Completing the square for a Hulthén potential with exponential terms

(a) A particle in three dimensions has H = −∇² + V with V = −4/(e^r − 1) + 4e^(−2r) (ħ²/2m = 1). E₀ is its lowest energy. Bound E₀ from below by factorizing H, and from above by a trial state.
(b) As in (a), with V = −6/(e^r − 1) + 4e^(−2r).
(c) As in (a), with V = −16/(e^r − 1) + 4e^(−2r).

Bounds are rounded outwards (lower ones down, upper ones up). Gaps, and the percentages by which bounds miss, come from the rounded numbers as printed.

(a) The ground state has no node, so work among s states. On u = rψ, with u(0) = 0, H acts as −u″ + Vu. Put z = 1 − e^(−r) ∈ (0, 1), so that z′ = 1 − z and V = −4/z + 8 − 8z + 4z².

For real W(r), integrating ‖u′ + Wu‖² by parts gives H = A†A + U, with A = d/dr + W and U = V + W′ − W² (it is enough to treat u that vanish near r = 0). As A†A ≥ 0, E₀ ≥ inf U, and a number lies under U if the difference can be written with no negative term.

With W = a/z + b, U = −(a² + a)/z² + (−2ab + a − 4)/z + 8 − b² − 8z + 4z², and inf U is largest near a = −0.906 and b = 2.06. For W = 31/15 − 9/(10z),
  W′ = 9/(10z²) − 9/(10z) and W² = 81/(100z²) − 93/(25z) + 961/225
  U = 9/(100z²) − 59/(50z) + 839/225 − 8z + 4z²
  z²(U + 73/50) = 9/100 − 59z/50 + 467z²/90 − 8z³ + 4z⁴ = 4(z² − z + 3/20)² + z(1/50 − z/90) ≥ 0
so E₀ ≥ −73/50 = −1.46.

With W = a/z + b + kz, U = −(a² + a)/z² + (−2ab + a − 4)/z − 2ak − b² + k + 8 − (2bk + k + 8)z + (4 − k²)z², and inf U is largest near a = −0.974, b = 2.31 and k = −0.400. For W = −29/(30z) + 23/10 − 2z/5,
  W′ = 29/(30z²) − 29/(30z) − 2/5 + 2z/5 and W² = 841/(900z²) − 667/(150z) + 1819/300 − 46z/25 + 4z²/25
  U = 29/(900z²) − 13/(25z) + 461/300 − 144z/25 + 96z²/25
  z²(U + 329/250) = 29/900 − 13z/25 + 4279z²/1500 − 144z³/25 + 96z⁴/25 = (z − 3/5)²[(96/25)(z − 3/20)² + 11/7500] + 83/140625 + z/6250 ≥ 0
so E₀ ≥ −329/250 = −1.316.

Upper bound. The mean energy of any trial state is at least E₀. The state u = z e^(−ar) has ⟨zⁿ⁺¹⟩/⟨zⁿ⟩ = (n + 3)/(2a + n + 3), and kinetic energy a(a + 1). So ⟨H⟩ = a(a + 1) − 4(a + 1) + 8 − 24/(2a + 3) + 24/((a + 2)(2a + 3)), which has a minimum near a = 1.14, and a = 7/6 gives E₀ ≤ 91/36 − 26/3 + 8 − 9/2 + 27/19 = −833/684 < −1.2178.

A more flexible state does better. Take u = (1 − z/4)φ with φ = z e^(−r), so that u′/φ = 1/z − 5/2 + 3z/4. Averaging over the normalized φ², ⟨zⁿ⁺¹⟩/⟨zⁿ⟩ = (n + 3)/(n + 5), so ⟨1/z²⟩ = 6, ⟨1/z⟩ = 2, ⟨z⟩ = 3/5, ⟨z²⟩ = 2/5, ⟨z³⟩ = 2/7 and ⟨z⁴⟩ = 3/14. Then
  norm = ⟨1 − z/2 + z²/16⟩ = 1 − 3/10 + 1/40 = 29/40
  kinetic = ⟨1/z² − 5/z + 31/4 − 15z/4 + 9z²/16⟩ = 6 − 10 + 31/4 − 9/4 + 9/40 = 69/40
  potential = ⟨−4/z + 10 − 49z/4 + 17z²/2 − 5z³/2 + z⁴/4⟩ = −8 + 10 − 147/20 + 17/5 − 5/7 + 3/56 = −731/280
and E₀ ≤ (69/40 − 731/280)/(29/40) = −248/203 < −1.2216.

So −1.3160 ≤ E₀ ≤ −1.2216, a gap of 7.7% of the binding energy. Numerically (uncertified) E₀ ≈ −1.22355. On the same scale the lower bounds −1.4600 and −1.3160 miss it by 19% and 7.6%, and the upper bounds −1.2178 and −1.2216 by 0.47% and 0.16%. In the numerical state, and for the last W, ⟨A†A⟩ makes up 4% of E₀ + 329/250 and ⟨U + 329/250⟩ the other 96%.

(b) Put z = 1 − e^(−r) ∈ (0, 1), so that z′ = 1 − z and V = −6/z + 10 − 8z + 4z².

With W = a/z + b, U = −(a² + a)/z² + (−2ab + a − 6)/z + 10 − b² − 8z + 4z², and inf U is largest near a = −0.943 and b = 3.19. For W = 127/40 − 37/(40z),
  W′ = 37/(40z²) − 37/(40z) and W² = 1369/(1600z²) − 4699/(800z) + 16129/1600
  U = 111/(1600z²) − 841/(800z) − 129/1600 − 8z + 4z²
  z²(U + 83/16) = 111/1600 − 841z/800 + 8171z²/1600 − 8z³ + 4z⁴ = 4(z² − z + 1/8)² + (171/1600)(z − 41/171)² + 1/1368 ≥ 0
so E₀ ≥ −83/16 > −5.19.

Upper bound. The state u = z e^(−ar) has ⟨zⁿ⁺¹⟩/⟨zⁿ⟩ = (n + 3)/(2a + n + 3), and kinetic energy a(a + 1). So ⟨H⟩ = a(a + 1) − 6(a + 1) + 10 − 24/(2a + 3) + 24/((a + 2)(2a + 3)), which has a minimum near a = 2.26, and a = 7/3 gives E₀ ≤ 70/9 − 20 + 10 − 72/23 + 216/299 = −12460/2691 < −4.63.

So −5.19 ≤ E₀ ≤ −4.63, a gap of 12% of the binding energy. Numerically (uncertified) E₀ ≈ −4.640. On the same scale the lower bound misses it by 12%, and the upper by 0.22%. In the numerical state, ⟨A†A⟩ makes up 9% of E₀ + 83/16 and ⟨U + 83/16⟩ the other 91%.

(c) Put z = 1 − e^(−r) ∈ (0, 1), so that z′ = 1 − z and V = −16/z + 20 − 8z + 4z².

With W = a/z + b, U = −(a² + a)/z² + (−2ab + a − 16)/z + 20 − b² − 8z + 4z², and inf U is largest near a = −0.988 and b = 8.38. For W = 419/50 − 99/(100z),
  W′ = 99/(100z²) − 99/(100z) and W² = 9801/(10000z²) − 41481/(2500z) + 175561/2500
  U = 99/(10000z²) − 497/(1250z) − 125561/2500 − 8z + 4z²
  z²(U + 547/10) = 99/10000 − 497z/1250 + 11189z²/2500 − 8z³ + 4z⁴ = (z − 1/20)²[4(z − 19/20)² + 69/2600] + (4489/65000)(z − 29/268)² ≥ 0
so E₀ ≥ −547/10 = −54.7.

Upper bound. The state u = z e^(−ar) has ⟨zⁿ⁺¹⟩/⟨zⁿ⟩ = (n + 3)/(2a + n + 3), and kinetic energy a(a + 1). So ⟨H⟩ = a(a + 1) − 16(a + 1) + 20 − 24/(2a + 3) + 24/((a + 2)(2a + 3)), which has a minimum near a = 7.44, and a = 15/2 gives E₀ ≤ 255/4 − 136 + 20 − 4/3 + 8/57 = −12185/228 < −53.4429.

So −54.7000 ≤ E₀ ≤ −53.4429, a gap of 2.4% of the binding energy. Numerically (uncertified) E₀ ≈ −53.44723. On the same scale the lower bound misses it by 2.3%, and the upper by 0.0081%. In the numerical state, ⟨A†A⟩ makes up under 1% of E₀ + 547/10 and ⟨U + 547/10⟩ the rest.